Building the Kantorovich potential of six electrons on 13 sites of a Lieb lattice

A finite lattice model has six electrons, at most one per site. The sites are A (1,0), B (2,0), C (1,1), D (3,1), E (0,2), F (1,2), G (2,2), H (3,2), J (1,3), K (3,3), L (1,4), M (2,4), P (3,4):

    A B
    C   D
  E F G H
    J   K
    L M P

The softened Coulomb pair energy 120/√(r² + 1) is rounded to w = 85, 69, 54, 49, 40, 38, 36, 32, 29, 28, 26 at squared distances r² = 1, 2, 4, 5, 8, 9, 10, 13, 16, 17, 20. The mean occupations are ρ = A 0.3, B 0.3, C 0.5, D 0.45, E 0.4, F 0.65, G 0.7, H 0.55, J 0.6, K 0.5, L 0.35, M 0.4, P 0.3. A plan is a mixture of configurations (lists of occupied sites) with these means, and V is the least mean repulsion of any plan. No quantum state with these occupations has less.

The pair energies are
   B  C  D  E  F  G  H  J  K  L  M  P
A 85 85 49 49 54 49 40 38 32 29 28 26
B    69 69 40 49 54 49 36 36 28 29 28
C       54 69 85 69 49 54 40 38 36 32
D          36 49 69 85 40 54 32 36 38
E             85 54 38 69 36 49 40 32
F                85 54 85 49 54 49 40
G                   85 69 69 49 54 49
H                      49 85 40 49 54
J                         54 85 69 49
K                            49 69 85
L                               85 54
M                                  85

Given any potential u on the sites, call a configuration's repulsion minus its sum of u its net energy. If c is the lowest of the 1716 net energies, averaging gives V ≥ c + Σ u_i ρ_i. Start from u = 0. The lowest configuration is ABEHLP, so V ≥ c = 85 + 49 + 40 + 29 + 26 + 40 + 49 + 28 + 28 + 38 + 49 + 32 + 40 + 54 + 54 = 641.

If every lowest configuration has at most k electrons in a set S, but ρ(S) > k, raising u on S by δ gains δ(ρ(S) − k), until a fuller configuration ties. Each step scans many sets for an S with a large gain. It lists the configurations that are lowest, then one that ties with them soonest and its present net energy.
1. S = FGHJK has ρ = 3 but gets 1 from ABEHLP. ABEHJP has 2 there, at 682, so δ = 41. Now u = (0, 0, 0, 0, 0, 41, 41, 41, 41, 41, 0, 0, 0), c = 600, V ≥ 723.
2. S = CFGJM has ρ = 2.85 but gets at most 1 from ABEHJP, ABEHLP. ABFHJP has 2 there, at 736 − 41 − 41 − 41 = 613, so δ = 13. Now u = (0, 0, 13, 0, 0, 54, 54, 41, 54, 41, 0, 13, 0), c = 587, V ≥ 747.05.
3. S = CFG has ρ = 1.85 but gets at most 1 from ABEHJP, ABFHJP. AFGHLP has 2 there, at 762 − 54 − 54 − 41 = 613, so δ = 26. Now u = (0, 0, 39, 0, 0, 80, 80, 41, 54, 41, 0, 13, 0), c = 561, V ≥ 769.15.
4. S = CDEGHM has ρ = 3 but gets at most 2 from ABFHJP, AFGHLP. AEGHJP has 3 there, at 750 − 80 − 41 − 54 = 575, so δ = 14. Now u = (0, 0, 53, 14, 14, 80, 94, 55, 54, 41, 0, 27, 0), c = 533, V ≥ 783.15.
5. S = CDEFGHJKL has ρ = 4.7 but gets 4 from AEGHJP, AFGHLP. ADEGKL has 5 there, at 705 − 14 − 14 − 94 − 41 = 542, so δ = 9. Now u = (0, 0, 62, 23, 23, 89, 103, 64, 63, 50, 9, 27, 0), c = 497, V ≥ 789.45.
6. S = FHJKM has ρ = 2.7 but gets at most 2 from ADEGKL, AEGHJP, AFGHLP, CDEGKL, CDEGKM. ADFJKM has 4 there, at 755 − 23 − 89 − 63 − 50 − 27 = 503, so δ = 6/2 = 3. Now u = (0, 0, 62, 23, 23, 92, 103, 67, 66, 53, 9, 30, 0), c = 491, V ≥ 791.55.
7. S = CDFGHJKP has ρ = 4.25 but gets at most 4 from ADFJKM, AEGHJM, AEGHJP, AFGHLP, BCFHKL, CDEGKM. BCFHJP has 5 there, at 782 − 62 − 92 − 67 − 66 = 495, so δ = 4. Now u = (0, 0, 66, 27, 23, 96, 107, 71, 70, 57, 9, 30, 4), c = 475, V ≥ 792.55.
8. S = BDEFGHJKLMP has ρ = 5.2 but gets 5 from ADFJKM, AEGHJP, AFGHLP, BCFHJP, BCFHKL, CDEGKM. BEFHKM has 6 there, at 757 − 23 − 96 − 71 − 57 − 30 = 480, so δ = 5. Now u = (0, 5, 66, 32, 28, 101, 112, 76, 75, 62, 14, 35, 9), c = 450, V ≥ 793.55.
9. S = CEFGJL has ρ = 3.2 but gets at most 3 from ADFJKM, AEGHJP, AFGHLP, BCFHJP, BCFHKL, BEFHKM, BEGHJP, CDEGKM. CDEGKL has 4 there, at 767 − 66 − 32 − 28 − 112 − 62 − 14 = 453, so δ = 3. Now u = (0, 5, 69, 32, 31, 104, 115, 76, 78, 62, 17, 35, 9), c = 441, V ≥ 794.15.
10. S = EFJLM has ρ = 2.4 but gets 2 from AEGHJP, AFGHLP, BCFHJP, BCFHKL, BEGHJP, CDEGKL, CDEGKM. CDFJKM has 3 there, at 823 − 69 − 32 − 104 − 78 − 62 − 35 = 443, so δ = 2. Now u = (0, 5, 69, 32, 33, 106, 115, 76, 80, 62, 19, 37, 9), c = 437, V ≥ 794.95.
11. S = ABCEFGJLM has ρ = 4.2 but gets 4 from AEGHJP, AFGHLP, BCFHJP, BCFHKL, BEGHJP, CDEGKL, CDEGKM, CDFJKM. BCFHJM has 5 there, at 811 − 5 − 69 − 106 − 76 − 80 − 37 = 438, so δ = 1. Now u = (1, 6, 70, 32, 34, 107, 116, 76, 81, 62, 20, 38, 9), c = 433, V ≥ 795.15.
12. S = BDFG has ρ = 2.1 but gets at most 2 from AEGHJP, AFGHLP, BCFHJM, BCFHJP, BCFHKL, BCGHJM, BEGHJM, BEGHJP, CDEGKL, CDEGKM, CDFJKM. ADFGKL has 3 there, at 772 − 1 − 32 − 107 − 116 − 62 − 20 = 434, so δ = 1. Now u = (1, 7, 70, 33, 34, 108, 117, 76, 81, 62, 20, 38, 9), c = 431, V ≥ 795.25.
13. S = ACEFGHJK has ρ = 4.2 but gets 4 from ADFGKL, AFGHLP, BCFHJM, BCFHJP, BCFHKL, BCGHJM, BEGHJM, BEGHJP, CDEGKL, CDEGKM, CDFJKM. AEGHJP has 5 there, at 750 − 1 − 34 − 117 − 76 − 81 − 9 = 432, so δ = 1. Now u = (2, 7, 71, 33, 35, 109, 118, 77, 82, 63, 20, 38, 9), c = 427, V ≥ 795.45.
14. S = EF has ρ = 1.05 but gets at most 1 from ADFGKL, AEGHJP, AFGHLP, BCFHJM, BCFHJP, BCFHKL, BCGHJM, BEGHJM, BEGHJP, CDEGKL, CDEGKM, CDFJKM. BEFGKM has 2 there, at 798 − 7 − 35 − 109 − 118 − 63 − 38 = 428, so δ = 1. Now u = (2, 7, 71, 33, 36, 110, 118, 77, 82, 63, 20, 38, 9), c = 426, V ≥ 795.5.

No set is short now, yet the lowest configurations still can't be mixed into ρ. Maximizing over all potentials at once, a linear program, gives u = (0, 5, 71, 33, 36, 112, 120, 79, 82, 63, 18, 36, 7), c = 426 and V ≥ 796. Its lowest configurations do yield a plan, which attains that bound:
probability | configuration | repulsion | sum of u
0.25 | ADFGKL | 772 | 346
0.2 | CDFJKM | 823 | 397
0.2 | CEGHJP | 821 | 395
0.15 | BEGHJM | 784 | 358
0.05 | AFGHLP | 762 | 336
0.05 | BCFHJP | 782 | 356
0.05 | BCFHKL | 774 | 348
0.05 | BEFGHM | 814 | 388
Hence V = 0.25·772 + 0.2·823 + 0.2·821 + 0.15·784 + 0.05·762 + 0.05·782 + 0.05·774 + 0.05·814 = 796, which is 137.05 below the mean field, Σ_{i<j} w_ij ρ_i ρ_j = 933.05. Relative to that 137.05, the gap was 113% initially, 20% after step 3, 2.5% after step 7, 0.62% after step 11 and 0.36% after step 14.

Since c doesn't depend on ρ, the same u is a tangent bound for every other density:
charge moved | tangent bound | exact | an optimal plan
0.1 from A to K | 796 + 0.1·63 = 802.3 | 803.1 | 0.25 CDFJKM + 0.15 BEGHJP + 0.15 CDFGKL + 0.1 AFGHKL + 0.1 BEGHJM + 0.1 CEGHJP + 0.05 ADFGKL + 0.05 AFGHLP + 0.05 BEFHKM
0.3 from F to P | 796 − 0.3·105 = 764.5 | 769.65 | 0.2 BEGHJP + 0.2 CDGJKM + 0.1 ADFJKM + 0.1 AFGHLP + 0.1 CEGHLP + 0.05 ADFJKP + 0.05 AEGHLP + 0.05 BCFHLP + 0.05 BCHJKM + 0.05 CDEGKM + 0.05 CDFKLP
0.4 from H to M | 796 − 0.4·43 = 778.8 | 790.8 | 0.3 CDFJKM + 0.15 AFGHLM + 0.1 AEGJKM + 0.1 BEFGLP + 0.05 ADFGLP + 0.05 BCGJKM + 0.05 BCGJMP + 0.05 BEFGMP + 0.05 BEGJKM + 0.05 CDEGJM + 0.05 CDEGLP
0.5 from C to D | 796 − 0.5·38 = 777 | 794.75 | 0.3 ADFGKL + 0.25 DEGHJP + 0.15 BDFJKM + 0.1 BDFHJM + 0.1 DEGHJM + 0.05 BFGHLP + 0.05 DEFHKM